Bosons at fillings 1, 3/2 and 6 of the n = 1 Landau level, with Yukawa repulsion

Spinless bosons on the infinite plane are confined to the n = 1 Landau level, with ν particles per flux quantum. Lengths are in magnetic lengths. The pair potential is v(r) = exp(−0.2r)/r, with transform v̂(k) = 2π/√(k² + 0.04). The level's form factor is F = 1 − (1/2)x, with x = k². We bound ε, the least interaction energy per particle less the uniform mean field, in this projected model.

Bounds are rounded outwards: lower ones and their terms down, and upper ones (the trial states' energies) up. Gaps and percentages come from the printed numbers.

The guiding centres Rⱼ have a structure factor s = ⟨|Σⱼ exp(ik·Rⱼ)|²⟩/N ≥ 0, averaged over angles and without the mean density's peak. Write x = k² and [f] = ∫s f exp(−x/2) dx. A particle has on average aₘ = 2ν − 2(−1)ᵐ + [Lₘ] ≥ 0 partners of relative angular momentum m, with Laguerre's Lₘ(x). The statistics make aₘ = 0 for odd m. With U = (1 − (1/2)x)² v̂/(4π), ε = ε₀ + [U]/2, where ε₀ = −½∫U exp(−x/2) dx = −0.3885, rounded down. Since s ≥ 0, any W ≤ U has [W] ≤ [U]. A certificate is a W whose moment the constraints bound from below. Interval arithmetic proves each inequality for all x > 0.

ν = 1.
W = −0.05L₁ + 0.069L₂ + 0.004L₃ = 0.023 − 0.1x + 0.081x²/2 − 0.004x³/6 ≤ U

x | 0.5 | 1 | 2 | 2.8 | 4 | 7 | 10 | 17.5
U | 0.3827 | 0.1226 | 0 | 0.0475 | 0.2488 | 1.178 | 2.525 | 7.171
W | −0.0170 | −0.0372 | −0.0203 | 0.0459 | 0.2283 | 1.079 | 2.406 | 7.103

So [W] = 0.23 − 0.046ν + 0.069a₂, and ε ≥ −0.3885 + 0.0920 = −0.2965.

ν = 3/2.
W = −0.049L₁ + 0.064L₂ + 0.003L₃ = 0.018 − 0.088x + 0.073x²/2 − 0.003x³/6 ≤ U

x | 0.5 | 1 | 2 | 2.7 | 4 | 7 | 10 | 15
U | 0.3827 | 0.1226 | 0 | 0.0370 | 0.2488 | 1.178 | 2.525 | 5.447
W | −0.0169 | −0.0340 | −0.0160 | 0.0366 | 0.2180 | 1.019 | 2.288 | 5.223

So [W] = 0.22 − 0.036ν + 0.064a₂, and ε ≥ −0.3885 + 0.0830 = −0.3055.

ν = 6.
W = −0.0202L₁ + 0.026L₂ − 0.0128L₃ + 0.0017L₅ = −0.0053 − 0.0019x + 0.0046x²/2 − 0.0042x³/6 + 0.0085x⁴/24 − 0.0017x⁵/120 ≤ U

x | 0.5 | 1 | 2.1 | 4 | 7 | 10 | 16.3
U | 0.3827 | 0.1226 | 0.0009 | 0.2488 | 1.178 | 2.525 | 6.323
W | −0.0057 | −0.0053 | 0.0007 | 0.0553 | 0.4663 | 1.631 | 6.244

So [W] = 0.1146 + 0.0106ν + 0.026a₂, and ε ≥ −0.3885 + 0.0891 = −0.2994.

From above, a condensate with one vortex in each cell of area 2π has ε = νΣU(G²) exp(−G²/2), over nonzero reciprocal vectors. The triangular lattice's first shells, of six each, have G² = 4π/√3 times 1, 3 and 4, where U = 1.278, 10.46 and 16.93. The table sums all shells, unrounded, and its rectangular lattice is the best of 93 shapes tried. Laughlin's 1/p state has aₘ = 0 for m < p, so its energy is at most the largest that the constraints then allow.

State | ν = 1 | ν = 3/2 | ν = 6
triangular vortex lattice | 0.206 | 0.308 | 1.231
square vortex lattice | 0.188 | 0.281 | 1.124
rectangular vortex lattice, sides 1 : √7 | 0.053 | 0.079 | 0.316
domains of Laughlin's 1/2 and a vortex lattice | 0.434 (lattice at ν = 5/4) | 0.530 (lattice at ν = 7/4) | –

Optimized lower bounds follow, first from the pair constraints up to a given m, and last with one group of them left out.

Constraints | ν = 1 | ν = 3/2 | ν = 6 | Time
s ≥ 0 alone | −0.389 | −0.389 | −0.389 | –
m ≤ 1 | −0.389 | −0.389 | −0.389 | 0.03 s
m ≤ 3 | −0.295 | −0.305 | −0.347 | 0.1 s
m ≤ 5 | −0.294 | −0.301 | −0.299 | 0.05 s
m ≤ 7 | −0.294 | −0.301 | −0.299 | 0.06 s
m ≤ 11 | −0.293 | −0.299 | −0.290 | 0.08 s
m ≤ 15 | −0.293 | −0.298 | −0.289 | 0.1 s
m ≤ 19 | −0.293 | −0.298 | −0.289 | 0.1 s
m ≤ 19 without the statistics' zeros | −0.389 | −0.389 | −0.389 | –
m ≤ 19 without aₘ ≥ 0 | −0.370 | −0.365 | −0.321 | –

With gaps relative to |ε₀|:
At ν = 1, −0.293 ≤ ε ≤ 0.053 (89%).
At ν = 3/2, −0.298 ≤ ε ≤ 0.079 (97%).
At ν = 6, −0.289 ≤ ε ≤ 0.316 (156%).

The first amplitudes at the relaxations' optima are uncertified, and 0 means under 0.0005.

m | 0 | 2 | 4 | 6
pseudopotential Vₘ | 0.451 | 0.306 | 0.131 | 0.0861
ν = 1: aₘ with pair constraints | 2.29 | 0 | 9.99 | 4.76
in the best trial state | 3.26 | 2.02 | 5.52 | 7.21
ν = 3/2: aₘ with pair constraints | 4.29 | 0 | 12.75 | 8.80
in the best trial state | 4.88 | 3.02 | 8.27 | 10.82
ν = 6: aₘ with pair constraints | 23.09 | 0 | 34.87 | 41.23
in the best trial state | 19.54 | 12.10 | 33.09 | 43.27